Random isotopes in a harmonic star lattice: the zero-point energy

Atoms of mass 1 on the infinite star lattice (the 3.12.12 tiling, whose triangles are joined by link bonds) have one displacement x each. A site has 2 triangle bonds and 1 link bond. A bond costs ½K(x_i − x_j)², with K = 4 (triangle) and 1 (link). Independently, with probability 2/3, each atom has its mass multiplied by 2.
Bound the quantum ground-state energy per atom, e, with ħ = 1.

Bounds and ranges, including those in percent, are rounded outwards (lower ends down, upper ends up). Gaps and other percentages come from the printed bounds.

Let ξ = 1 or 1/2 be the factor on an atom's inverse mass, so that ξ_k = ⟨ξᵏ⟩ = 2/3, 1/2, 5/12, 3/8, 17/48. With D the force-constant matrix in mass-weighted coordinates, e = ½ tr √D per atom. This is 1.35464 to 1.35469 if every ξ = 1, and 0.95787 to 0.95791 if every ξ = 1/2. It is jointly concave in the ξ's and, as a trace norm, jointly convex in their square roots. By Jensen's inequality, the uniform crystal with ξ = 2/3 gives e ≤ 1.1061, and that with ξ = 0.6476 ≤ ⟨√ξ⟩² gives e ≥ 1.0901. The latter is also the energy of two pure domains, up to rounding.

At most μ₀ = 1 mode per atom can have ω > 0. The moments μ_k = tr Dᵏ per atom are sums over closed walks on the atoms. Staying has the weight 9/m, and stepping along a bond −K/m. Using one atom j times brings a factor ξ_j:
μ₁ = 9ξ₁ = 6
μ₂ = 81ξ₂ + 33ξ₁² = 331/6
μ₃ = 729ξ₃ + 891ξ₁ξ₂ − 128ξ₁³ = 60785/108
μ₄ = 6561ξ₄ + 10692ξ₁ξ₃ + 5859ξ₂² − 3456ξ₁²ξ₂ = 49017/8
μ₅ = 59049ξ₅ + 120285ξ₁ξ₄ + 143370ξ₂ξ₃ − 25920ξ₁²ξ₃ − 36160ξ₁ξ₂² − 640ξ₁³ξ₂ = 30210497/432

Now 2e sums ω over the modes, and μ_k sums ω²ᵏ. By Hölder's inequality, e ≤ ½√(μ₀μ₁) ≤ 1.2248 and e ≥ ½√(μ₁³/μ₂) ≥ 0.9893. Polynomials that are nonnegative for ω ≥ 0 and have no odd power beyond ω, summed over the modes, do better:
(ω − 1.5)²(ω − 3)²(ω² + 9ω + 24.75) = ω⁶ − 27ω⁴ + 379.6875ω² − 820.125ω + 501.1875 ≥ 0, so 1640.25e ≤ 501.1875μ₀ + 379.6875μ₁ − 27μ₂ + μ₃, or e ≤ 1.1295.
ω(ω − 3)⁴(ω³ + 12ω² + 52.2ω + 86.4) = ω⁸ − 37.8ω⁶ + 567ω⁴ − 5103ω² + 6998.4ω ≥ 0, so 13996.8e ≥ 5103μ₁ − 567μ₂ + 37.8μ₃ − μ₄, or e ≥ 1.0349.

Such polynomials with n double roots need the moments up to μ_2n, and the best roots are Gauss nodes. The moments are exact, from an expansion in the fluctuations of ξ with the listed number of terms.
n | μ_2n/μ_(2n−1) | terms | e ≥ | e ≤ | gap/upper bound | seconds from n − 1 to n
2 | 10.9 | 98 | 1.040 | 1.125 | 7.6% | 0.003
3 | 11.8 | 380 | 1.064 | 1.100 | 3.3% | 0.003
4 | 12.3 | 1356 | 1.0829 | 1.0966 | 1.2% | 0.007
5 | 12.6 | 4708 | 1.0849 | 1.0948 | 0.90% | 0.02
6 | 12.8 | 16061 | 1.0870 | 1.0934 | 0.59% | 0.05
8 | 13.0 | 181322 | 1.09021 | 1.09294 | 0.25% | 0.8
10 | 13.1 | 2010177 | 1.09124 | 1.09260 | 0.12% | 9
In all, 1.09124 ≤ e ≤ 1.09260.

The random mixture lies 0.09% to 0.23% above two pure domains, so zero-point motion strictly favours demixing. At other probabilities, with n = 9 or the domains for the lower bound:
probability | μ₁ | μ₂ | e ≥ | e ≤ | excess over domains
0.1 | 8.55 | 104.7075 | 1.31496 (domains) | 1.31626 | at most 0.099%
0.25 | 7.875 | 91.078125 | 1.25612 | 1.25771 | 0.04% to 0.19%
0.5 | 6.75 | 69.1875 | 1.15710 | 1.15910 | 0.06% to 0.25%
0.75 | 5.625 | 48.328125 | 1.05718 | 1.05926 | 0.007% to 0.208%
0.9 | 4.95 | 36.3075 | 0.99754 (domains) | 0.99878 | at most 0.13%